Choosing operators to bound an electron attachment energy: 4 electrons in 4 orbitals of the molecule CC1=C(C)C1 with its C2–C5 bond stretched to 1.90 Å

The molecule C₅H₈ (SMILES CC1=C(C)C1, with its heavy atoms numbered from the left), with its C2–C5 bond stretched from 1.51 to 1.90 Å. Bond lengths in Å: C1–C2 1.45. We keep 4 electrons in 4 atom-centred combinations of RHF/6-31G orbitals, and freeze the other 34. They are 1 = sp(C1→C2), 2 = sp(C2→C1), 3 = p(C2), 4 = p(C5).

Let a_p and b_p remove an up and a down electron from orbital p, and E_pq = a_p†a_q + b_p†b_q. Then H = Σ h_pq E_pq + ½ Σ (pq|rs) (E_pq E_rs − δ_qr E_ps) is defined by these rounded integrals, with h_pq = h_qp and (pq|rs) = (qp|rs) = (rs|pq). Any others are set to zero. That can drop small repulsion integrals. With that and the rounding, this H is only a model of the active space. Energies are in millihartree.
h11 = −1453, h22 = −1794, h33 = −1568, h44 = −1148, h12 = −533, h13 = −1, h14 = 22, h23 = −97, h24 = 15, h34 = 137
(11|11) = 798, (11|22) = 517, (11|33) = 374, (11|44) = 197, (22|22) = 847, (22|33) = 618, (22|44) = 259, (33|33) = 645, (33|44) = 329, (44|44) = 588
(12|12) = 13, (13|13) = 3, (23|23) = 76, (34|34) = 8
(11|12) = 5, (11|13) = −17, (11|23) = −3, (11|24) = −6, (11|34) = 7, (22|12) = 16, (22|23) = −10, (22|24) = −10, (22|34) = 19, (33|13) = 11, (33|23) = 29, (33|24) = −4, (33|34) = 13, (44|13) = 10, (44|23) = 22, (44|24) = 9, (44|34) = 17
(13|23) = 3, (14|23) = −2, (23|24) = 4, (23|34) = −4

Let E₁ be the lowest energy of this finite-basis H for 4 electrons with total spin 0 (sector 1), and E₂ that for 5 electrons with total spin 1/2 (sector 2), in the same orbitals. To bound E₂ − E₁ we need both energies from both sides. ⟨H⟩ is linear in the moments γ_pq = ⟨E_pq⟩ and Γ(pq|rs) = ⟨E_pq E_rs⟩ − δ_qr γ_ps, the spin-free one- and two-electron reduced density matrices (RDMs). As H is real, we can take the state to be real, with γ_pq = γ_qp and Γ(pq|rs) = Γ(rs|pq) = Γ(qp|sr). Minimizing ⟨H⟩ over all values of the moments that meet a chosen set of necessary conditions is a semidefinite program, and gives a lower bound (the variational 2-RDM method, or bootstrap).

Our operators are the excitations E_pq, the triplet excitations M_pq = √6 b_p†a_q, the singlet pairs S_pq = b_q a_p + b_p a_q, the triplet pairs T_pq = √6 a_q a_p, the hole pairs S† and T†, and c_p = √2 a_p and c†. The square roots only clear fractions. Averaging a state over all directions of its spin leaves γ and Γ unchanged, so we always do so, for trial states too. Then γ and Γ determine the averages of our operators' products. Normal ordering gives
⟨E_pq†E_rs⟩ = δ_pr γ_qs + Γ(qp|rs)
⟨M_pq†M_rs⟩ = 3δ_pr γ_qs − Γ(qp|rs) − 2Γ(qs|rp)
⟨S_pq†S_rs⟩ = Γ(pr|qs) + Γ(ps|qr)
⟨T_pq†T_rs⟩ = Γ(pr|qs) − Γ(ps|qr)
For holes, add 2δ_pq w_rs + 2δ_rs w_pq − δ_ps w_rq − δ_rq w_ps to each Γ(pq|rs), where w = δ − γ.

The N-representability conditions that we impose are:
- Sum rules, two for the number of electrons and one for the total spin: in sector 1, Σ γ_pp = 4, Σ_r Γ(pq|rr) = 3γ_pq and Σ_r Γ(pr|rq) = 0, and in sector 2, Σ γ_pp = 5, Σ_r Γ(pq|rr) = 4γ_pq and Σ Γ(pq|qp) = −4.
- Box bounds: 0 ≤ γ_pp ≤ 2, 0 ≤ Γ(pp|qq) ≤ 4, and any other γ is within ±1 and Γ within ±2.
- ⟨A†A⟩ ≥ 0 for each single operator A above.
- The square O†O has ⟨O†O⟩ ≥ 0 for every real combination O of the operators in a chosen basis, so that their moment matrix ⟨A†B⟩ is positive semidefinite. It has a block for each type of operator, and the constant 1 counts as type E. Complete blocks give the P (S, T), Q (S†, T†) and G (E, M) conditions.

This H is small enough to diagonalize, so we do that first. To make a trial state for each sector, we take the main kets of its exact lowest state, and optimize and round their amplitudes. Each trial state, which we don't normalize, gives an upper bound. In its kets, pq creates the singlet pair a_p†b_q† + a_q†b_p†, pp creates a_p†b_p†, and a lone p creates a_p†.
ψ₁ = 100|12 34⟩ + 88|22 34⟩ − 82|12 44⟩ − 82|22 44⟩ + 81|11 34⟩ − 62|11 44⟩ − 53|12 33⟩ − 47|11 33⟩ − 45|22 33⟩ − 9|14 22⟩ + 6|11 24⟩ + 5|14 23⟩ + 4|33 44⟩ + 3|13 22⟩ − 2|11 23⟩ − |14 33⟩
Its energy is U₁ ≈ −4846.362, and its correlation energy, counted from the determinant of its most occupied natural orbitals, is 41. The orbitals hold 0.95, 1.05, 0.86 and 1.14 electrons.

ψ₂ = 100|12 44 3⟩ + 86|11 44 3⟩ + 81|22 44 3⟩ + 71|12 33 4⟩ + 69|11 33 4⟩ + 55|22 33 4⟩ − 16|22 44 1⟩ + 13|11 44 2⟩ − 6|11 34 2⟩ + 6|22 34 1⟩ + 6|23 44 1⟩ − 5|13 22 4⟩ − 3|11 22 4⟩ + 3|11 23 4⟩ + 3|11 33 2⟩ − 3|22 33 1⟩ + 3|33 44 1⟩ + 3|33 44 2⟩
Its energy is U₂ ≈ −4533.209, and its correlation energy, counted from the determinant of its most occupied natural orbitals, is 13.8. The orbitals hold 1.06, 0.96, 1.34 and 1.65 electrons, each rounded separately. We also solve each sector with complete blocks beforehand, and use those bounds and the exact energies to decide when to stop.

Each sector's gap is its U minus its lower bound, a gain is a rise of that bound, and the window on E₂ − E₁ is the sum of the two gaps. We use one basis for both sectors. We start with the operators that act only within orbitals {1, 2} or {3, 4}:
Complete blocks: c, c†
Block E: 1, E11, E12, E21, E22, E33, E34, E43, E44
Block M: M11, M12, M21, M22, M33, M34, M43, M44
Block S: all but S13, S14, S23 and S24
Block S†: all but S13†, S14†, S23† and S24†
Block T: T12, T34
Block T†: T12†, T34†
The bounds are then −5377 and −5060.

At each step we look for single operators or groups of up to three that would rule out either sector's minimizer, and shortlist them by cheap estimates that use the trial states. We try each candidate by solving both sectors again, and keep the one that narrows the window most per operator. Those that we show or work through are picked afterwards: the winner, the best for each sector alone, and a sample that favours the better ones. We give each with the lowest eigenvalue that its block would have at each sector's minimizer. It can gain only where that is negative. Choices are made before rounding, and ties or very near ties are broken arbitrarily. Gains, losses and computed bounds follow from the rounded gaps, so a very small gain or loss shows as zero. Moments, matrix entries, weights and other diagnostics are each rounded from unrounded values, so they can disagree in the last digits, or show as zero when small. Numbers are computed in floating point unless they are called proved. Proved bounds are rounded outwards, and their differences come from the printed numbers. By the minimizer we mean the optimal moments, taken near their analytic centre if they aren't unique.

The dual solution is a certificate: it writes ⟨H⟩ as the bound plus nonnegative terms, such as weighted squares. A term's slack is its value in ψ, so the slacks add up to the gap and show where the bound, or ψ, falls short. In a tight certificate, an operator's square can therefore have a large weight only if the operator nearly annihilates ψ. A certificate's split into squares isn't unique, so squares that we quote in different places can come from different splits.

Step 1. The gaps are 531 and 527. We try 19 candidates, and show 6.
Sector 1. Terms with most slack, taking at most one from each block: 64(2 − Γ(22|23)) has 127; 50(2 − Γ(11|23)) has 98; 41(2 − Γ(11|13)) has 83.
The minimizer in sector 1 has Γ(23|33) = −2 (0.01 in ψ₁; coefficient 58 in ⟨H⟩, counting every term with this moment), Γ(22|33) = 0.87, Γ(23|32) = −0.54 and Γ(33|33) = 0.19. For O = S23 + S33,
⟨O†O⟩ = [Γ(22|33) + Γ(23|32)] + 2Γ(33|33) + 4Γ(23|33) = 0.33 + 0.38 − 8.00 = −7.29, against 0.83 in ψ₁.
add | eigenvalue in sector 1 | in sector 2 | gain in sector 1 | in sector 2
E23 | −4.5 | −4.5 | 276 | 275
M23 | −10 | −10 | 134 | 121
M31 | −9.0 | −8.8 | 151 | 141
M42 | −8.2 | −9.5 | 110 | 99
S23 | −5.4 | −5.0 | 137 | 135
S24 | −6.6 | −6.2 | 83 | 73
We keep E23, which moves an electron from p(C2) to sp(C2→C1). The new certificate in sector 1 has E23 in the square of E22 + 0.78 E11 − 0.42 E23 − 0.22 E33 − 1.3 + …, with weight 76, and its cross terms with E23 supply 14 of the coefficient 58 of Γ(23|33) in ⟨H⟩.

Step 2. The gaps are 255.3 and 251.5. We try 21 candidates, and show 10.
The minimizer in sector 1 has Γ(11|13) = 2 (−0.01 in ψ₁; coefficient −34 in ⟨H⟩), Γ(13|33) = −2 (0.00 in ψ₁; coefficient 22 in ⟨H⟩), γ11 = 0.95, γ13 = 0, γ33 = 0.87, Γ(11|11) = 0.37, Γ(11|33) = 0.87, Γ(13|31) = −0.32 and Γ(33|33) = 0.20. For O = M31 + 0.7 M11 − 0.7 M33,
⟨O†O⟩ = [3γ11 − 2Γ(11|33) − Γ(13|31)] + 0.49[3γ11 − 3Γ(11|11)] + 0.49[3γ33 − 3Γ(33|33)] − 4.2Γ(11|13) − 1.4[3γ13 − 3Γ(13|33)] + 0.98[Γ(11|33) + 2Γ(13|31)] = 1.43 + 0.85 + 0.98 − 8.40 − 8.40 + 0.23 = −13.31, against 3.6 in ψ₁.
add | eigenvalue 1 | eigenvalue 2 | gain 1 | gain 2
E13 | −3.8 | −3.7 | 137.5 | 126.0
E13, E24, E42 | −6.5 | −6.3 | 233.4 | 209.9
E13, E31, E42 | −6.5 | −6.4 | 236.4 | 236.5
E31 | −3.7 | −3.8 | 135.3 | 138.8
M13 | −8.7 | −7.9 | 142.8 | 137.5
M13, M31, M42 | −14 | −14 | 231.9 | 219.3
M23 | −5.1 | −3.9 | 49.3 | 33.1
M31 | −8.5 | −8.3 | 146.8 | 131.2
S24 | −4.9 | −4.6 | 66.4 | 57.8
S13† | −4.9 | −5.3 | 96.4 | 105.8
We keep M13, which moves an electron from p(C2) to sp(C1→C2) and flips its spin. The new certificate in sector 1 has M13 in the square of M33 + 0.97 M44 − 0.1 M13 + 0.05 M11, with weight 94, and its cross terms with M13 supply 19 of the coefficient 20 of Γ(13|44) in ⟨H⟩.

Step 3. The gaps are 112.5 and 114.0. We try 19 candidates, and show 10.
Sector 1. Slack in each block or other part of the certificate, leaving out any that rounds to zero: box bounds 86, E 14, M 3, S 1, S† 2, c 3, c† 4.
Sector 1. Terms with most slack: 26(2 + Γ(24|44)) has 51; 12(2 − Γ(22|24)) has 24; the square of E23 + 0.9 E33 − 0.62 E11 − 1.12 + … with weight 21 has 12.
Sector 2. The off-diagonal moments that lower the minimizer's energy most, relative to ψ₂, are Γ(22|24) = 2 (0.00 in ψ₂; coefficient −20 in ⟨H⟩), Γ(13|44) = −2 (−0.16 in ψ₂; coefficient 20 in ⟨H⟩), Γ(24|44) = −2 (0.00 in ψ₂; coefficient 18 in ⟨H⟩) and Γ(11|24) = 2 (0.02 in ψ₂; coefficient −12 in ⟨H⟩).
The minimizer in sector 1 has Γ(13|22) = 2 (−0.05 in ψ₁; coefficient 0 in ⟨H⟩), Γ(11|22) = 0.59, Γ(12|21) = 0.59, Γ(12|23) = −0.56, Γ(22|33) = 0.87 and Γ(23|32) = −0.54. For O = T12 + 0.8 T23,
⟨O†O⟩ = [Γ(11|22) − Γ(12|21)] + 0.64[Γ(22|33) − Γ(23|32)] + 1.6[Γ(12|23) − Γ(13|22)] = 0.00 + 0.90 − 4.10 = −3.20, against 1.0 in ψ₁.
add | eigenvalue 1 | eigenvalue 2 | gain 1 | gain 2
E13 | −2.1 | −2.4 | 18.2 | 13.1
E24 | −3.9 | −3.5 | 84.0 | 74.5
E32 | −0.56 | −0.75 | 11.5 | 15.0
E42 | −3.7 | −3.7 | 73.9 | 80.0
M42 | −8.6 | −8.5 | 78.3 | 77.2
S23† | −1.7 | −2.3 | 10.4 | 13.8
S24† | −5.6 | −5.4 | 80.8 | 78.0
T13, T23 | −3.1 | −3.1 | 11.7 | 5.4
T23 | −2.2 | −1.8 | 10.4 | 5.1
T14†, T23†, T24† | −3.6 | −3.8 | 13.7 | 14.4
We keep S24†, which puts a singlet pair into sp(C2→C1) and p(C5).

Step 4. The gaps are 31.7 and 36.0. We try 18 candidates, and show 9.
Sector 2. Terms with most slack: the square of E22 + 0.93 E11 − 0.61 E21 − 0.91 + … with weight 52 has 13; 4.0(2 + Γ(24|33)) has 8.
The minimizer in sector 1 has Γ(22|24) = 0.47 (−0.02 in ψ₁; coefficient −20 in ⟨H⟩), Γ(14|22) = −0.39 (0.05 in ψ₁; coefficient 0 in ⟨H⟩), Γ(12|24) = −0.43 (−0.05 in ψ₁; coefficient 0 in ⟨H⟩), Γ(11|22) = 0.59, Γ(12|21) = 0.59, Γ(12|22) = 0.51, Γ(22|22) = 0.45, Γ(22|44) = 1.22 and Γ(24|42) = −0.50. For O = S22 − S24 − 0.9 S12,
⟨O†O⟩ = 2Γ(22|22) + [Γ(22|44) + Γ(24|42)] + 0.81[Γ(11|22) + Γ(12|21)] − 4Γ(22|24) − 3.6Γ(12|22) + 1.8[Γ(12|24) + Γ(14|22)] = 0.90 + 0.72 + 0.96 − 1.88 − 1.84 − 1.48 = −2.62, against 0.74 in ψ₁.
add | eigenvalue 1 | eigenvalue 2 | gain 1 | gain 2
E24 | −2.5 | −2.4 | 9.7 | 9.6
E42 | −2.5 | −2.7 | 8.6 | 9.7
M14 | −2.3 | −3.3 | 9.3 | 6.4
M23 | −3.6 | −5.1 | 13.9 | 17.0
S24 | −1.1 | −0.66 | 4.0 | 2.4
S23† | −1.8 | −2.5 | 14.5 | 15.6
T13, T14, T23 | −2.3 | −3.9 | 9.7 | 6.5
T13, T23 | −1.9 | −3.3 | 8.5 | 6.5
T23† | −1.9 | −3.1 | 9.0 | 17.2
We keep M23, which moves an electron from p(C2) to sp(C2→C1) and flips its spin. The operator M23 + 1.1 M13 puts an electron into the bonding combination of sp(C2→C1) and sp(C1→C2), φ2 + 1.1φ1 (where φ_p is orbital p), which already holds 1.99 electrons. So its square averages to only 0.049 in ψ₂, against 2.2 for M23 alone. The new certificate in sector 2 has M23 in the square of M13 + 0.89 M23 + 0.49 M21 + 0.07 M34 + …, with weight 10, and its cross terms with M23 supply −3.4 of the coefficient −8 of Γ(23|43) in ⟨H⟩.

Step 5. The gaps are 17.78 and 19.04. We try 28 candidates, and show 9.
The minimizer in sector 2 has Γ(12|14) = 0.18 (−0.01 in ψ₂; coefficient 0 in ⟨H⟩) and Γ(12|13) = −0.19 (−0.04 in ψ₂; coefficient 0 in ⟨H⟩). For A = S23†, B = S24† and C = S11†,
⟨A†A⟩ = 2 − γ22 − γ33 + Γ(22|33) + Γ(23|32) = 0.20
⟨A†B⟩ = −γ34 + Γ(22|34) + Γ(23|42) = 0.21, ⟨B†B⟩ = 2 − γ22 − γ44 + Γ(22|44) + Γ(24|42) = 0.22
⟨A†C⟩ = 2Γ(12|13) = −0.37, ⟨B†C⟩ = 2Γ(12|14) = 0.35, ⟨C†C⟩ = 4 − 4γ11 + 2Γ(11|11) = 0.69
So O = A − B + 0.7C has ⟨O†O⟩ = −0.67, against 0.31 in ψ₂.
add | eigenvalue 1 | eigenvalue 2 | gain 1 | gain 2
E13 | −0.45 | −0.36 | 4.37 | 4.80
M14 | −1.9 | −0.46 | 4.91 | 0.46
M24 | −1.8 | −0.24 | 3.20 | 1.28
M31 | −0.63 | −0.65 | 5.64 | 5.54
M32 | −0.21 | −0.31 | 3.89 | 5.46
M41 | −0.50 | −1.1 | 0.39 | 1.76
S23† | −0.34 | −0.46 | 4.02 | 9.00
T23 | −0.24 | 0.082 | 1.25 | 0.00
T14† | −0.24 | −0.37 | 1.25 | 2.69
We keep S23†, which puts a singlet pair into sp(C2→C1) and p(C2). The operator S23† − 1.4 S24† puts an electron into the bonding combination of p(C2) and p(C5), φ3 − 1.4φ4, which already holds 2.00 electrons. So its square averages to only 0.0074 in ψ₂, against 0.30 for S23† alone. The new certificate in sector 2 has S23† in the square of S24† − 0.95 S23† − 0.1 S11† − 0.05 S34† + …, with weight 103, and its cross terms with S23† supply 196 of the coefficient 274 of γ34 in ⟨H⟩.

Step 6. The gaps are 13.76 and 10.04. We try 25 candidates, and show 8.
Sector 2. Terms with most slack: the square of M22 + 0.61 M12 − 0.5 M21 + 0.33 M44 + … with weight 83 has 2.0; the square of c2 − 0.95 c1 − 0.21 c4 − 0.17 c3 with weight 26 has 1.5.
The minimizer in sector 1 has Γ(12|41) = −0.46 (0.05 in ψ₁; coefficient 0 in ⟨H⟩) and Γ(14|22) = −0.17 (0.05 in ψ₁; coefficient 0 in ⟨H⟩). For A = M21, B = M11 and C = M24,
⟨A†A⟩ = 3γ11 − 2Γ(11|22) − Γ(12|21) = 1.09
⟨A†B⟩ = −3Γ(11|12) = −1.37, ⟨B†B⟩ = 3γ11 − 3Γ(11|11) = 1.75
⟨A†C⟩ = 3γ14 − Γ(12|24) − 2Γ(14|22) = 0.29, ⟨B†C⟩ = −Γ(11|24) − 2Γ(12|41) = 0.82, ⟨C†C⟩ = 3γ44 − 2Γ(22|44) − Γ(24|42) = 1.44
So O = A + 0.9B − 0.6C has ⟨O†O⟩ = −0.67, against 0.60 in ψ₁.
add | eigenvalue 1 | eigenvalue 2 | gain 1 | gain 2
E24 | −0.29 | −0.12 | 3.93 | 2.94
M24 | −0.79 | −0.068 | 2.85 | 0.26
M31 | −0.50 | −0.027 | 4.08 | 0.53
M31, M42 | −1.0 | −0.33 | 6.47 | 3.05
M41 | −0.073 | −0.22 | 0.07 | 0.01
M42 | −0.25 | −0.24 | 0.54 | 1.01
S14† | −0.42 | −0.10 | 3.80 | 0.21
T13, T23 | −0.44 | −0.12 | 3.50 | 0.31
We keep E24, which moves an electron from p(C5) to sp(C2→C1). The operator E24 + 1.2 E23 takes an electron from the antibonding combination of p(C5) and p(C2), φ4 + 1.2φ3, which holds only 0.07 electrons. So its square averages to only 0.085 in ψ₁, against 0.56 for E24 alone. The new certificate in sector 1 has E24 in the square of E22 + 0.94 E11 − 0.12 E23 − 0.08 E24 − 2.25 + …, with weight 267, and its cross terms with E24 supply 5.0 of the coefficient 8 of Γ(23|42) in ⟨H⟩.

Step 7. The gaps are 9.83 and 7.10. We try 31 candidates, and show 8.
Sector 1. Slack by part: E 1.8, M 2.7, S 0.7, S† 1.7, c 0.2, c† 2.7.
Sector 1. Terms with most slack: the square of c2† + 0.96 c1† + 0.47 c3† − 0.47 c4† with weight 45 has 2.7; the square of M44 + 0.94 M33 + 0.65 M11 + 0.39 M21 + … with weight 171 has 1.9.
Sector 2. Slack by part: single operators 0.2, E 1.1, M 2.9, S 0.4, S† 1.1, T† 0.2, c 0.7, c† 0.5.
Sector 2. Terms with most slack: the square of M22 + 0.58 M12 − 0.5 M21 + 0.18 M44 + … with weight 94 has 1.9; the square of E22 + 0.47 E12 − 0.41 E21 − 1.28 + … with weight 340 has 0.8; the square of c2 − 0.97 c1 − 0.22 c3 − 0.13 c4 with weight 18 has 0.7.
The minimizer in sector 1 has Γ(11|14) = 0.11 (0.01 in ψ₁; coefficient 0 in ⟨H⟩) and γ14 = −0.03 (0.03 in ψ₁; coefficient 44 in ⟨H⟩). For A = S11†, B = S22† and C = S14†,
⟨A†A⟩ = 4 − 4γ11 + 2Γ(11|11) = 0.96
⟨A†B⟩ = 2Γ(12|12) = 0.83, ⟨B†B⟩ = 4 − 4γ22 + 2Γ(22|22) = 0.74
⟨A†C⟩ = −2γ14 + 2Γ(11|14) = 0.28, ⟨B†C⟩ = 2Γ(12|42) = −0.12, ⟨C†C⟩ = 2 − γ11 − γ44 + Γ(11|44) + Γ(14|41) = 0.34
So O = A − B − 0.8C has ⟨O†O⟩ = −0.38, against 0.30 in ψ₁.
add | eigenvalue 1 | eigenvalue 2 | gain 1 | gain 2
M32 | −0.069 | −0.046 | 0.66 | 0.98
S14† | −0.36 | −0.069 | 2.21 | 0.32
T13 | −0.28 | 0.0095 | 0.78 | 0.00
T13, T24 | −0.68 | −0.034 | 1.76 | 0.05
T14, T24 | −0.54 | −0.085 | 1.27 | 0.00
T13† | −0.27 | −0.060 | 0.79 | 0.52
T14† | −0.026 | −0.12 | 0.10 | 0.53
T24† | −0.28 | −0.023 | 0.78 | 0.51
We keep S14†, which puts a singlet pair into sp(C1→C2) and p(C5). The operator S14† + 1.1 S24† puts an electron into the bonding combination of sp(C1→C2) and sp(C2→C1), φ1 + 1.1φ2, which already holds 1.99 electrons. So its square averages to only 0.019 in ψ₁, against 0.41 for S14† alone. The new certificate in sector 1 has S14† in the square of S14† + 0.7 S24† + 0.17 S23† − 0.09 S11† − 0.09 S44† + …, with weight 55, and its cross terms with S14† supply 39 of the coefficient 44 of γ14 in ⟨H⟩.

Step 8. The gaps are 7.62 and 6.78. We try 26 candidates, and show 7.
Sector 2. Off the diagonal, the energy is lowered most by Γ(23|32) = −0.71 (−0.66 in ψ₂; coefficient 76 in ⟨H⟩), γ14 = −0.11 (−0.03 in ψ₂; coefficient 44 in ⟨H⟩), Γ(13|44) = −0.27 (−0.16 in ψ₂; coefficient 20 in ⟨H⟩) and Γ(23|23) = −0.035 (−0.010 in ψ₂; coefficient 76 in ⟨H⟩).
The minimizer in sector 2 has γ13 = −0.18 (−0.10 in ψ₂; coefficient −2 in ⟨H⟩). For A = S33†, B = S13† and C = S23†,
⟨A†A⟩ = 4 − 4γ33 + 2Γ(33|33) = 0.03
⟨A†B⟩ = −2γ13 + 2Γ(13|33) = 0.19, ⟨B†B⟩ = 2 − γ11 − γ33 + Γ(11|33) + Γ(13|31) = 0.41
⟨A†C⟩ = −2γ23 + 2Γ(23|33) = −0.06, ⟨B†C⟩ = −γ12 + Γ(12|33) + Γ(13|32) = −0.33, ⟨C†C⟩ = 2 − γ22 − γ33 + Γ(22|33) + Γ(23|32) = 0.23
So O = A − 0.8B − 0.7C has ⟨O†O⟩ = −0.18, against 0.019 in ψ₂.
add | eigenvalue 1 | eigenvalue 2 | gain 1 | gain 2
E32 | −0.018 | −0.0077 | 0.65 | 0.49
E41 | −0.013 | −0.065 | 0.16 | 0.94
M14 | −0.25 | −0.034 | 1.35 | 0.47
M24 | −0.26 | −0.028 | 1.79 | 0.27
S14 | −0.033 | −0.027 | 0.27 | 0.74
S23 | −0.061 | −0.010 | 0.84 | 0.40
S13† | −0.14 | −0.10 | 2.53 | 0.87
We keep S13†, which puts a singlet pair into sp(C1→C2) and p(C2). The operator S13† + 1.1 S23† puts an electron into the bonding combination of sp(C1→C2) and sp(C2→C1), φ1 + 1.1φ2, which already holds 1.99 electrons. So its square averages to only 0.013 in ψ₁, against 0.64 for S13† alone. The new certificate in sector 1 has S13† in the square of S23† + 0.74 S13† + 0.18 S33† + 0.04 S14† + …, with weight 54, and its cross terms with S13† supply 3.4 of the coefficient 14 of Γ(11|34) in ⟨H⟩.

Step 9. The gaps are 5.09 and 5.91. We try 26 candidates, and show 6.
The minimizer in sector 1 has Γ(14|41) = −0.583 (−0.556 in ψ₁; coefficient 0 in ⟨H⟩), Γ(23|32) = −0.500 (−0.467 in ψ₁; coefficient 76 in ⟨H⟩), γ33 = 0.862, γ34 = −0.917, γ44 = 1.140, Γ(14|32) = 0.453, Γ(14|42) = −0.566, Γ(23|42) = 0.493 and Γ(24|42) = −0.552. For O = E14 − 0.7 E23 + 0.5 E24,
⟨O†O⟩ = [γ44 + Γ(14|41)] + 0.49[γ33 + Γ(23|32)] + 0.25[γ44 + Γ(24|42)] − 1.4Γ(14|32) + Γ(14|42) − 0.7[γ34 + Γ(23|42)] = 0.557 + 0.177 + 0.147 − 0.634 − 0.566 + 0.297 = −0.022, against 0.017 in ψ₁.
add | eigenvalue 1 | eigenvalue 2 | gain 1 | gain 2
E14 | −0.047 | −0.023 | 1.73 | 0.44
M14 | −0.12 | −0.060 | 0.66 | 1.09
M31 | −0.0022 | −0.016 | 0.06 | 0.43
M41, M42 | −0.20 | −0.13 | 0.61 | 1.15
T23 | −0.0076 | 0.0014 | 0.13 | 0.00
T13†, T14† | −0.078 | −0.11 | 0.63 | 1.51
We keep E14, which moves an electron from p(C5) to sp(C1→C2). To see why E24 and E14 go together, note that E24|12 34⟩ = −E14|22 34⟩ and E24|14 23⟩ = −E14|22 34⟩. In ψ₁, |12 34⟩, |14 23⟩ and |22 34⟩ have amplitudes 100, 5 and 88, so they cancel in E24 + 1.2 E14. Its square averages to 0.048 in ψ₁, against 0.56 for E24 alone. The new certificate in sector 1 has E14 in the square of E14 + 0.59 E24 − 0.55 E23 − 0.04 E11 + 0.32 + …, with weight 79, and its cross terms with E14 supply 43 of the coefficient 44 of γ14 in ⟨H⟩.

Step 10. The gaps are 3.36 and 5.47. We try 24 candidates, and show 6.
The minimizer in sector 2 has Γ(14|32) = 0.258 (0.233 in ψ₂; coefficient −4 in ⟨H⟩) and Γ(23|32) = −0.695 (−0.661 in ψ₂; coefficient 76 in ⟨H⟩). For A = E41, B = E32 and C = E33,
⟨A†A⟩ = γ11 + Γ(14|41) = 0.224
⟨A†B⟩ = Γ(14|32) = 0.258, ⟨B†B⟩ = γ22 + Γ(23|32) = 0.263
⟨A†C⟩ = Γ(14|33) = −0.12, ⟨B†C⟩ = γ23 + Γ(23|33) = 0.10, ⟨C†C⟩ = γ33 + Γ(33|33) = 2.05
So O = A − 0.9B + 0.1C has ⟨O†O⟩ = −0.049, against 0.0081 in ψ₂.
add | eigenvalue 1 | eigenvalue 2 | gain 1 | gain 2
E32, E41 | −0.027 | −0.066 | 0.88 | 1.80
M14 | −0.063 | −0.037 | 0.24 | 1.06
M24 | −0.065 | −0.041 | 0.17 | 1.05
M42 | −0.014 | −0.021 | 0.14 | 0.59
S23 | −0.018 | −0.0047 | 0.19 | 0.24
T13† | −0.0025 | −0.010 | 0.02 | 0.58
We keep E32 and E41. Note that E41|11 33 4⟩ = E32|12 44 3⟩. These kets have amplitudes 69 and 100 in ψ₂, so they cancel in E41 − 0.69 E32. Its square averages to 0.013 in ψ₂, against 0.19 for E41 alone. The new certificate in sector 2 has E32 in the square of E41 − 0.88 E32 + 0.42 E33 − 0.8 + …, with weight 60.

Step 11. The gaps are 2.481 and 3.67. We try 26 candidates, and show 7.
Sector 2. Slack by part: single operators 0.31, E 1.23, M 0.88, S 0.10, S† 0.84, T† 0.31.
Sector 2. Terms with most slack: the square of E11 + 0.56 E22 − 0.51 E33 − 1.36 + … with weight 131 has 0.6; the square of M22 + 0.47 M11 − 0.46 M21 + 0.18 M44 + … with weight 26 has 0.44; the square of S23† + 0.75 S13† − 0.39 S22† + 0.35 S11† + … with weight 52 has 0.39.
The minimizer in sector 2 has γ11 = 1.061 (1.056 in ψ₂) and γ14 = −0.036 (−0.025 in ψ₂; coefficient 44 in ⟨H⟩). For A = T12† and B = T24†,
⟨A†A⟩ = 6 − 3γ11 − 3γ22 + Γ(11|22) − Γ(12|21) = 0
⟨A†B⟩ = 3γ14 + Γ(12|24) − Γ(14|22) = −0.056, ⟨B†B⟩ = 6 − 3γ22 − 3γ44 + Γ(22|44) − Γ(24|42) = 0.62
So O = A + 0.1B has ⟨O†O⟩ = −0.0050, against 0.0034 in ψ₂.
add | eigenvalue 1 | eigenvalue 2 | gain 1 | gain 2
E31 | −0.0083 | −0.0057 | 0.232 | 0.15
E42 | −0.0082 | −0.0040 | 0.154 | 0.12
M14, M31, M32 | −0.019 | −0.023 | 0.193 | 0.59
S24 | −0.0028 | −0.00011 | 0.079 | 0.00
T23 | −0.0019 | 0.015 | 0.049 | 0.00
T14† | −0.0019 | −0.0070 | 0.049 | 0.67
T24† | −0.0025 | −0.0078 | 0.078 | 0.80
We keep T24†, which puts a triplet pair into sp(C2→C1) and p(C5).

Step 12. The gaps are 2.403 and 2.873. We try 23 candidates, and show 7.
The minimizer in sector 2 has Γ(13|44) = −0.169 (−0.159 in ψ₂; coefficient 20 in ⟨H⟩) and Γ(14|43) = 0.111 (0.102 in ψ₂; coefficient 0 in ⟨H⟩). For A = T14†, B = T34† and C = T24†,
⟨A†A⟩ = 6 − 3γ11 − 3γ44 + Γ(11|44) − Γ(14|41) = 0.448
⟨A†B⟩ = −3γ13 + Γ(13|44) − Γ(14|43) = 0.016, ⟨B†B⟩ = 6 − 3γ33 − 3γ44 + Γ(33|44) − Γ(34|43) = 0.002
⟨A†C⟩ = −3γ12 + Γ(12|44) − Γ(14|42) = −0.524, ⟨B†C⟩ = −3γ23 + Γ(23|44) − Γ(24|43) = −0.031, ⟨C†C⟩ = 6 − 3γ22 − 3γ44 + Γ(22|44) − Γ(24|42) = 0.602
So O = A + B + 0.9C has ⟨O†O⟩ = −0.029, against 0.0091 in ψ₂.
add | eigenvalue 1 | eigenvalue 2 | gain 1 | gain 2
E13 | −0.0077 | −0.0072 | 0.202 | 0.530
E31 | −0.0089 | −0.0030 | 0.253 | 0.110
E31, E42 | −0.014 | −0.0071 | 0.283 | 0.209
M24 | −0.0061 | −0.015 | 0.121 | 0.333
M42 | −0.0010 | −0.0021 | 0.034 | 0.045
T14† | −0.0025 | −0.012 | 0.021 | 0.332
T23† | −0.000001 | −0.0021 | 0.000 | 0.016
We keep E13, which moves an electron from p(C2) to sp(C1→C2). Note that E13|12 33 4⟩ = −E23|11 33 4⟩. These kets have amplitudes 71 and 69 in ψ₂, so they cancel in E13 + E23. Its square averages to 0.020 in ψ₂, against 0.66 for E13 alone. The new certificate in sector 2 has E13 in the square of E41 − 0.86 E32 + 0.69 E23 + 0.6 E13 + 1.15 + …, with weight 66.

Step 13. The gaps are 2.201 and 2.343. We try 23 candidates, and show 9.
Sector 2. Slack by part: E 1.12, M 0.52, S 0.05, S† 0.29, T† 0.36.
Sector 2. Terms with most slack: the square of E41 − 0.87 E32 + 0.62 E23 + 0.75 + … with weight 74 has 0.7; the square of T12† − 0.36 T34† + 0.04 T24† with weight 125 has 0.35.
The minimizer in sector 2 has Γ(23|32) = −0.676 (−0.661 in ψ₂; coefficient 76 in ⟨H⟩) and Γ(13|32) = −0.657 (−0.662 in ψ₂; coefficient 6 in ⟨H⟩). For A = E32, B = E31 and C = 1,
⟨A†A⟩ = γ22 + Γ(23|32) = 0.2826
⟨A†B⟩ = γ12 + Γ(13|32) = 0.3192, ⟨B†B⟩ = γ11 + Γ(13|31) = 0.3928
⟨A†C⟩ = γ23 = 0.0766, ⟨B†C⟩ = γ13 = −0.100, ⟨C†C⟩ = 1
So O = A − 0.85B − 0.16C has ⟨O†O⟩ = −0.0024, against 0.0093 in ψ₂.
add | eigenvalue 1 | eigenvalue 2 | gain 1 | gain 2
E31 | −0.0031 | −0.0085 | 0.151 | 0.184
E42 | −0.0045 | −0.0021 | 0.121 | 0.029
M24 | −0.0024 | −0.011 | 0.057 | 0.222
M31, M41 | −0.0027 | −0.013 | 0.091 | 0.299
M41, M42 | −0.0057 | −0.0076 | 0.099 | 0.262
S13 | −0.0047 | −0.00077 | 0.110 | 0.019
T13, T14 | −0.00063 | 0.0013 | 0.018 | 0.000
T13† | −0.00049 | −0.0057 | 0.014 | 0.173
T14† | −0.00014 | −0.0080 | 0.007 | 0.263
We keep E31, which moves an electron from sp(C1→C2) to p(C2). Note that E32|22 44 3⟩ = E31|12 44 3⟩. These kets have amplitudes 81 and 100 in ψ₂, so they cancel in E32 − 0.81 E31. Its square averages to 0.034 in ψ₂, against 0.30 for E32 alone. The new certificate in sector 2 has E31 in the square of E31 − 0.8 E32 − 0.64 E11 + 0.78 + …, with weight 26, and its cross terms with E31 supply −33 of the coefficient −34 of Γ(11|13) in ⟨H⟩.

Step 14. The gaps are 2.050 and 2.159. We try 23 candidates, and show 5.
Sector 1. Terms with most slack: the square of E11 + 0.86 E14 + 0.71 E32 − 1.58 + … with weight 55 has 0.7; the square of M33 + 0.89 M44 + 0.43 M11 − 0.28 M12 + … with weight 96 has 0.34; the square of S22† + 0.8 S33† + 0.57 S12† − 0.55 S34† + … with weight 27 has 0.15.
The minimizer in sector 1 has Γ(34|43) = 0.664 (0.660 in ψ₁; coefficient 8 in ⟨H⟩). For A = M33, B = M44, C = M23 and D = M42,
⟨A†A⟩ = 3γ33 − 3Γ(33|33) = 1.99110
⟨A†B⟩ = −Γ(33|44) − 2Γ(34|43) = −1.99208, ⟨B†B⟩ = 3γ44 − 3Γ(44|44) = 2.00007
⟨A†C⟩ = −3Γ(23|33) = −0.0400, ⟨B†C⟩ = −Γ(23|44) − 2Γ(24|43) = −0.0553, ⟨C†C⟩ = 3γ33 − 2Γ(22|33) − Γ(23|32) = 1.30
⟨A†D⟩ = −2Γ(23|34) − Γ(24|33) = 0.030, ⟨B†D⟩ = 3γ24 − 3Γ(24|44) = 0.003, ⟨C†D⟩ = −3Γ(23|24) = 0.06, ⟨D†D⟩ = 3γ22 − 2Γ(22|44) − Γ(24|42) = 1.28
So O = A + B + 0.07C − 0.03D has ⟨O†O⟩ = −0.0010, against 0.0075 in ψ₁.
add | eigenvalue 1 | eigenvalue 2 | gain 1 | gain 2
M14 | −0.0013 | −0.0034 | 0.051 | 0.101
M24 | −0.0012 | −0.0042 | 0.035 | 0.126
M41 | −0.0019 | −0.00057 | 0.060 | 0.031
M42 | −0.0022 | −0.00032 | 0.081 | 0.015
T13† | −0.00054 | −0.0039 | 0.039 | 0.246
We keep T13†, which puts a triplet pair into sp(C1→C2) and p(C2). The new certificate in sector 2 has T13† in the square of T34† − 0.68 T12† + 0.34 T24† + 0.26 T13†, with weight 83.

Step 15. The gaps are 2.011 and 1.913. We try 20 candidates, and show 8.
Sector 2. Off the diagonal, the energy is lowered most by Γ(23|32) = −0.675 (−0.661 in ψ₂; coefficient 76 in ⟨H⟩), Γ(23|23) = −0.015 (−0.010 in ψ₂; coefficient 76 in ⟨H⟩) and Γ(23|42) = 0.200 (0.216 in ψ₂; coefficient 8 in ⟨H⟩).
The minimizer in sector 2 has Γ(23|42) = 0.200 (0.216 in ψ₂; coefficient 8 in ⟨H⟩). For A = M42, B = M32 and C = M21,
⟨A†A⟩ = 3γ22 − 2Γ(22|44) − Γ(24|42) = 0.4864
⟨A†B⟩ = −2Γ(22|34) − Γ(23|42) = 0.71097, ⟨B†B⟩ = 3γ22 − 2Γ(22|33) − Γ(23|32) = 1.0453
⟨A†C⟩ = −3Γ(12|42) = −0.019, ⟨B†C⟩ = −3Γ(12|32) = −0.135, ⟨C†C⟩ = 3γ11 − 2Γ(11|22) − Γ(12|21) = 1.43
So O = A − 0.69B − 0.05C has ⟨O†O⟩ = −0.00091, against 0.0017 in ψ₂.
add | eigenvalue 1 | eigenvalue 2 | gain 1 | gain 2
E42 | −0.0038 | −0.0012 | 0.081 | 0.118
M14 | −0.0013 | −0.0032 | 0.051 | 0.158
M31 | −0.0014 | −0.00030 | 0.051 | 0.015
M32 | −0.0014 | −0.00032 | 0.056 | 0.017
M32, M42 | −0.0015 | −0.0042 | 0.070 | 0.296
M41 | −0.0015 | −0.00033 | 0.044 | 0.016
S24 | −0.0017 | −0.000043 | 0.043 | 0.001
T14 | −0.00014 | 0.045 | 0.009 | 0.000
We keep M14, which moves an electron from p(C5) to sp(C1→C2) and flips its spin.

Step 16. The gaps are 1.960 and 1.755. We try 21 candidates, and show 6.
add | eigenvalue 1 | eigenvalue 2 | gain 1 | gain 2
E42 | −0.0026 | −0.0017 | 0.047 | 0.132
M31 | −0.0012 | −0.00054 | 0.041 | 0.038
M31, M32 | −0.0028 | −0.00067 | 0.081 | 0.040
M42 | −0.0014 | −0.00070 | 0.052 | 0.041
S13 | −0.0027 | −0.00016 | 0.064 | 0.003
S24 | −0.0019 | −0.00016 | 0.045 | 0.003
We keep E42, which moves an electron from sp(C2→C1) to p(C5).

With 17 operators added, the gaps are 1.913 and 1.623. We stop here, because little is left to gain in this way. Complete blocks would leave 1.606 and 1.219. This is what each of the earlier choices is now worth:
operators | loss in sector 1 if removed | in sector 2
E23 | 0.403 | 0.555
M13 | 0.010 | 0.051
S24† | 0.074 | 0.115
M23 | 0.018 | 0.003
S23† | 0.052 | 0.271
E24 | 0.267 | 0.320
S14† | 0.076 | 0.133
S13† | 0.060 | 0.140
E14 | 0.493 | 0.297
E32, E41 | 0.667 | 1.092
T24† | 0.094 | 0.271
E13 | 0.093 | 0.567
E31 | 0.102 | 0.232
T13† | 0.044 | 0.293
M14 | 0.017 | 0.172

The sum-of-squares certificate for the conditions that we chose, rounded to rational numbers and verified in exact arithmetic, proves E₁ ≥ −4848.275. These are some of its main squares:
weight | operator | slack
510 | E22 + 0.47 E33 + 0.43 E11 − 1.86 + … | 0.16
363 | E11 + 0.45 E21 − 0.42 E12 − 1.13 + … | 0.13
87 | M11 + 0.83 M44 + 0.78 M33 + 0.59 M21 + … | 0.11
71 | S12† + 0.7 S22† + 0.48 S11† + 0.15 S33† + … | 0.06

The sum-of-squares certificate for the conditions that we chose, rounded to rational numbers and verified in exact arithmetic, proves E₂ ≥ −4534.832. These are some of its main squares:
weight | operator | slack
316 | E11 − 0.52 E12 + 0.49 E21 − 0.66 + … | 0.21
111 | E22 + 0.55 E33 + 0.45 E12 − 1.83 + … | 0.09
67 | M11 − 0.77 M12 + 0.67 M21 + 0.39 M44 + … | 0.27
24 | M43 − 0.78 M12 − 0.7 M33 − 0.5 M22 + … | 0.08

With the trial states, we have proved −4848.275 ≤ E₁ ≤ −4846.361 and −4534.832 ≤ E₂ ≤ −4533.209, and so 311.529 ≤ E₂ − E₁ ≤ 315.066. In particular, sector 1 is the lower. This holds for this rounded H, and is not a bound for the real molecule. Our earlier diagonalization gave E₂ − E₁ ≈ 313.209.